A lower bound from overlapping impurity models for 4-aminobenzaldehyde in the Hubbard model

The molecule is C₇H₇NO, with the SMILES Nc1ccc(C=O)cc1. Its nine heavy atoms, numbered in that order, have one π orbital each, and the nine bonds are 1–2–…–7, 8–9, 2–9 and 5–8. The Hamiltonian is H = −t Σ hᵢⱼ + Σ εᵢnᵢ + U Σ nᵢ↑nᵢ↓, where hᵢⱼ = Σσ (c†ᵢσ cⱼσ + h.c.) hops along a bond. Here t = 1 and U = 1, so energies are in units of t. The site energy εᵢ is −2 on nitrogen 1, −1 on oxygen 7, and 0 elsewhere.

We bound E₀, the lowest energy of this finite lattice model with 10 π electrons, by writing H as small impurity models plus free electrons.

Bounds are rounded outwards (lower ones down, upper ones up). Gaps and their percentages come from the printed numbers.

The Hückel levels are −2.616, −2.082, −1.522, −1, −0.801, 0.441, 1, 1.429 and 2.151, so 10 free electrons close a shell below a gap of 1.242. The best determinant found gives −13.0172 and a Lanczos vector of spin 0 over 15,876 determinants gives E₀ ≤ −13.1435. The difference, 0.1263, serves as the correlation energy.

Let P be the spin-summed density matrix of free electrons at a temperature τ, with the two-electron atom 1 raised by U/2. For τ = 0.1, the best of seven tried for single atoms, the chemical potential is −0.13 and the occupations, each rounded from its full value, are over 1.99 (×4), 1.99, 0.01 and under 0.01 (×3). In P, atom i is tied to just one other orbital, its bath fᵢ ∝ Σ Pᵢⱼcⱼ over j ≠ i. Since n↑n↓ = 0.5(n − 1)² + 0.5(n − 1), we take from H, for each atom, the two-orbital piece 0.5(nᵢ − 1)² − vΣσ(c†ᵢσfᵢσ + h.c.) + a(nᵢ − 1) + b(Σσ f†ᵢσfᵢσ − 1), with fᵢ normalized. What remains has no interaction, and the lowest energies of all the parts add up to a lower bound, although the fᵢ overlap. A piece's lowest energy is taken over all electron numbers. Below, fᵢ is row i of 100P, rounded and without its smallest entries, for the first of the equivalent atoms; v, a and b are tuned; and the slack is the piece's mean in the symmetry-averaged trial state less its bound.

atoms | fᵢ ∝ | v | a | b | energy ≥ | slack
1 | 40c₂ − 18c₃ − 18c₉ + 13c₅ + 11c₆ − 10c₇ − 9c₄ − 9c₈ | 0.08 | −0.77 | −0.02 | −0.2947 | 0.002
2 | 59c₃ + 59c₉ + 40c₁ − 25c₅ + 16c₇ − 13c₆ + 7c₄ + 7c₈ | 0.56 | −0.32 | −0.45 | −0.9023 | 0.012
3, 9 | 71c₄ + 59c₂ − 29c₈ − 18c₁ − 10c₆ + 7c₉ − 6c₅ + 6c₇ | 0.46 | 0.38 | 0.45 | −0.7062 | 0.013
4, 8 | 71c₃ + 57c₅ − 29c₉ − 20c₇ + 14c₆ − 9c₁ + 7c₂ − 6c₈ | 0.47 | −0.41 | −0.45 | −0.7232 | 0.012
5 | 57c₄ + 57c₈ + 48c₆ − 25c₂ + 13c₁ − 12c₇ − 6c₃ − 6c₉ | 0.64 | 0.55 | 0.64 | −1.0563 | 0.011
6 | 75c₇ + 48c₅ + 14c₄ + 14c₈ − 13c₂ + 11c₁ − 10c₃ − 10c₉ | 0.64 | −0.34 | −0.78 | −1.1044 | 0.005
7 | 75c₆ − 20c₄ − 20c₈ + 16c₂ − 12c₅ − 10c₁ + 6c₃ + 6c₉ | 0.41 | −0.52 | 0.03 | −0.7050 | 0.005

The 9 pieces add up to at least −6.9215. H's one-body matrix less theirs has eigenvalues e = −1.520, −0.906, 0.004, 0.006, 0.012, 0.015, 0.018, 0.370 and 1.041, and the remainder is Σ e(n − 1) over those orbitals, plus Σεᵢ + (U/2)(10 − 9) = −2.5. With 10 electrons Σ e(n − 1) is at least −3.848, so E₀ ≥ −2.5 − 3.848 − 6.9215 = −13.2695. The 9 pieces' slacks add up to 0.085, which is 67% of the 0.126 between this and the upper bound. The pieces take so much hopping that the gap at the Fermi level shrinks from 1.242 to almost nothing in the remainder.

With P unrounded, τ sets how far the baths reach. A piece can also be a bond with its baths (orthogonalized to it and each other), any one-body terms and tuned shares of U. Each bound is found and verified in about 0.1 s for atoms and 0.5 s for bonds, and gaps are shares of the correlation energy.

τ | neighbours' share of Σ Pᵢⱼ², i ≠ j | E₀ ≥ from 9 atoms | gap | E₀ ≥ from 9 bonds | gap
0.1 | 85% | −13.2490 | 84% | −13.1814 | 30%
0.2 | 87% | −13.2562 | 89% | −13.1820 | 30%
0.3 | 90% | −13.3005 | 124% | −13.1928 | 39%
0.5 | 95% | −13.3879 | 194% | −13.2045 | 48%
0.7 | 97% | −13.4689 | 258% | −13.2179 | 59%
1 | 99% | −13.5577 | 328% | −13.2407 | 77%
2 | 99.9% | −13.6608 | 410% | −13.2746 | 104%

At τ = 0.1, the 11 connected triples with their baths (up to six orbitals, 17 s) give E₀ ≥ −13.1548, a gap of 8.9%. Without baths, the bounds and gaps are −14.8201 (1327%) for atoms, −14.2523 (878%) for bonds, −13.6806 (425%) for triples and −13.3743 (183%) for connected sets of four. At best, −13.1548 ≤ E₀ ≤ −13.1435.